Classical Heisenberg spins on the square lattice, with J₁, J₂, J₄ and J₅

The infinite square lattice consists of the integer points (x, y), with metric R² = x² + y². Each site has a classical unit vector S in three dimensions, and H = Σ J Sᵢ·Sⱼ, counting each pair once, with couplings labelled by symmetry class.

class | R² | example | pairs per site
1 | 1 | (0,0) to (1,0) | 2
2 | 2 | (0,0) to (1,1) | 2
4 | 5 | (0,0) to (2,1) | 4
5 | 8 | (0,0) to (2,2) | 2

Bound the ground-state energy per site, E₀, for (J₁, J₂, J₄, J₅) = (6, 4, 1, 2), (−6, 2, 1, 2), (5, −4, 3, 2) and (3, 3, −1, 2).

Decimal bounds are rounded outwards (lower ones down, upper ones up). Gaps come from the printed bounds.

The Luttinger–Tisza method relaxes |S| = 1 on every site to ⟨|S|²⟩ = 1 on average. The energy is then a quadratic form in Fourier modes, so E₀ ≥ min λ(k), where λ is Λ = ½ Σ J e^(ik·r), summed over the separations r. Here k·r = ux + vy.
Λ = J₁(cos u + cos v) + 2J₂ cos u cos v + 2J₄(cos 2u cos v + cos u cos 2v) + 2J₅ cos 2u cos 2v

Symmetric points of the zone give:
k₁ = (0°, 0°): 2J₁ + 2J₂ + 4J₄ + 2J₅
k₂ = (180°, 0°): 2J₅ − 2J₂
k₃ = (180°, 180°): 2J₂ + 2J₅ − 2J₁ − 4J₄

For (6, 4, 1, 2), in terms of each class's mean C = ⟨Sᵢ·Sⱼ⟩, the energy per site is E = 12C₁ + 8C₂ + 4C₄ + 4C₅ ≥ −28. A squared sum of the spins a, b, c, … of a cluster is never negative, and averaging it over the cluster's symmetry images constrains these means. Brackets give the classes of its pairs. Elaborate squares can do better than simple ones, but are listed only where they match the best bound from λ.
On the 5-site cluster a (0,0), b (1,0), c (0,1), d (1,1), e (2,2) [ab, ac, bd, cd in class 1; ad, bc, de in 2; be, ce in 4; ae in 5], ⟨|2a + b + c + d + e|²⟩ = 8 + 12C₁ + 8C₂ + 4C₄ + 4C₅, so L₁ = 2 + 3C₁ + 2C₂ + C₄ + C₅ ≥ 0. So E + 8 = 4L₁ ≥ 0.
In floating point, λ = 28, −4, −4 at the symmetric points. A numerical search suggests the line k = (2q, q). Along it, with t = cos q, λ = 64t⁶ + 16t⁵ − 88t⁴ + 44t² − 8, which is least at t = 0. The least found is −8, at k = (180°, 90°).
Coplanar spins at azimuth k·r on the site at r, with k = (180°, 90°), all at polar angle 90° (as whenever none is given), have C = (−1/2, 0, 1/2, −1) and E = −8. So E₀ = −8. Relative to the size of the upper bound, the gaps were 250% (bonds) and 0 (squares). The lower bound used only ⟨|S|²⟩ = 1, so it holds for every mode. The uniform mode has eigenvalue 28, so at magnetization M, E ≥ −8 + 36M², and a field h ≥ 72, which adds −hM, saturates the spins.

For (−6, 2, 1, 2), E = −12C₁ + 4C₂ + 4C₄ + 4C₅ ≥ −24.
On the 4-site cluster a (−1,−1), b (0,0), c (1,0), d (0,1) [bc, bd in 1; ab, cd in 2; ac, ad in 4], ⟨|a − b + c + d|²⟩ = 4 − 4C₁ + 4C₄, so L₂ = 1 − C₁ + C₄ ≥ 0.
On the square a (0,0), b (1,0), c (0,1), d (1,1) [ab, ac, bd, cd in 1; ad, bc in 2], ⟨|a − b − c + d|²⟩ = 4 − 8C₁ + 4C₂, so L₃ = 1 − 2C₁ + C₂ ≥ 0. So E + 12 = 4L₂ + 4L₃ + 4(1 + C₅) ≥ 0.
Here λ = 0, 0, 16 at the symmetric points. A numerical search suggests the line k = (−q, 180° + 2q). Along it, with t = cos q, λ = 64t⁶ + 16t⁵ − 104t⁴ − 24t³ + 60t² − 12, which is least at t = 0. The least found is −12, at k = (90°, 0°).
Coplanar spins with k = (90°, 0°) have C = (1/2, 0, −1/2, −1) and E = −12. So E₀ = −12. The gaps were 100% (bonds) and 0 (squares).

For (5, −4, 3, 2), E = 10C₁ − 8C₂ + 12C₄ + 4C₅ ≥ −34.
On (0,0), (1,0), (2,2) [ab in 1; bc in 4; ac in 5], ⟨|a + 2b + c|²⟩ = 6 + 4C₁ + 4C₄ + 2C₅, so L₄ = 3 + 2C₁ + 2C₄ + C₅ ≥ 0. So E + 26 = 4L₄ + 2(1 + C₁) + 8(1 − C₂) + 4(1 + C₄) ≥ 0.
Here λ = 18, 12, −26 at the symmetric points. The least found is −26, at k₃.
Collinear spins with k = (180°, 180°) have C = (−1, 1, −1, 1) and E = −26. So E₀ = −26. The gaps were 31% (bonds) and 0 (squares).

For (3, 3, −1, 2), E = 6C₁ + 6C₂ − 4C₄ + 4C₅ ≥ −20.
On the sites of L₃, ⟨|a + b + c + d|²⟩ = 4 + 8C₁ + 4C₂, so L₅ = 1 + 2C₁ + C₂ ≥ 0.
On a (0,0), b (1,0), c (0,1), d (2,2) [ab, ac in 1; bc in 2; bd, cd in 4; ad in 5], L₆ = ⟨|a − b − c + 2d|²⟩ = 7 − 4C₁ + 2C₂ − 8C₄ + 4C₅ ≥ 0. So E + 77/8 = L₁ + (11/4)L₅ + (5/8)L₆ + (1/2)(1 + C₅) ≥ 0.
Here λ = 12, −2, 8 at the symmetric points. A numerical search suggests the line k = (180°, q). Along it, with t = cos q, λ = 12t² − 5t − 9, which is least at t = 5/24, where it is −457/48. The least found is −9.5208, at k = (180°, 78°). A grid of N steps along each reciprocal period misses at most B(2π/N)²/8, where B sums bounds on Λ's second derivatives in those phases. With B = 70, the grids N = 8, 64, 8192 (refined only where needed, in interval arithmetic) have the least λ = −9, −9.5187, −9.5208, and so prove E₀ ≥ −14.4, −9.604, −9.5209.
Coplanar spins with k = (180°, 78°) have C = (−0.39604, −0.20791, 0.56073, −0.91355) and E ≤ −9.5208. So −9.5209 ≤ E₀ ≤ −9.5208. The gaps were 110% (bonds), 1.1% (squares) and 0.0011% (Luttinger–Tisza, all from the grid and rounding).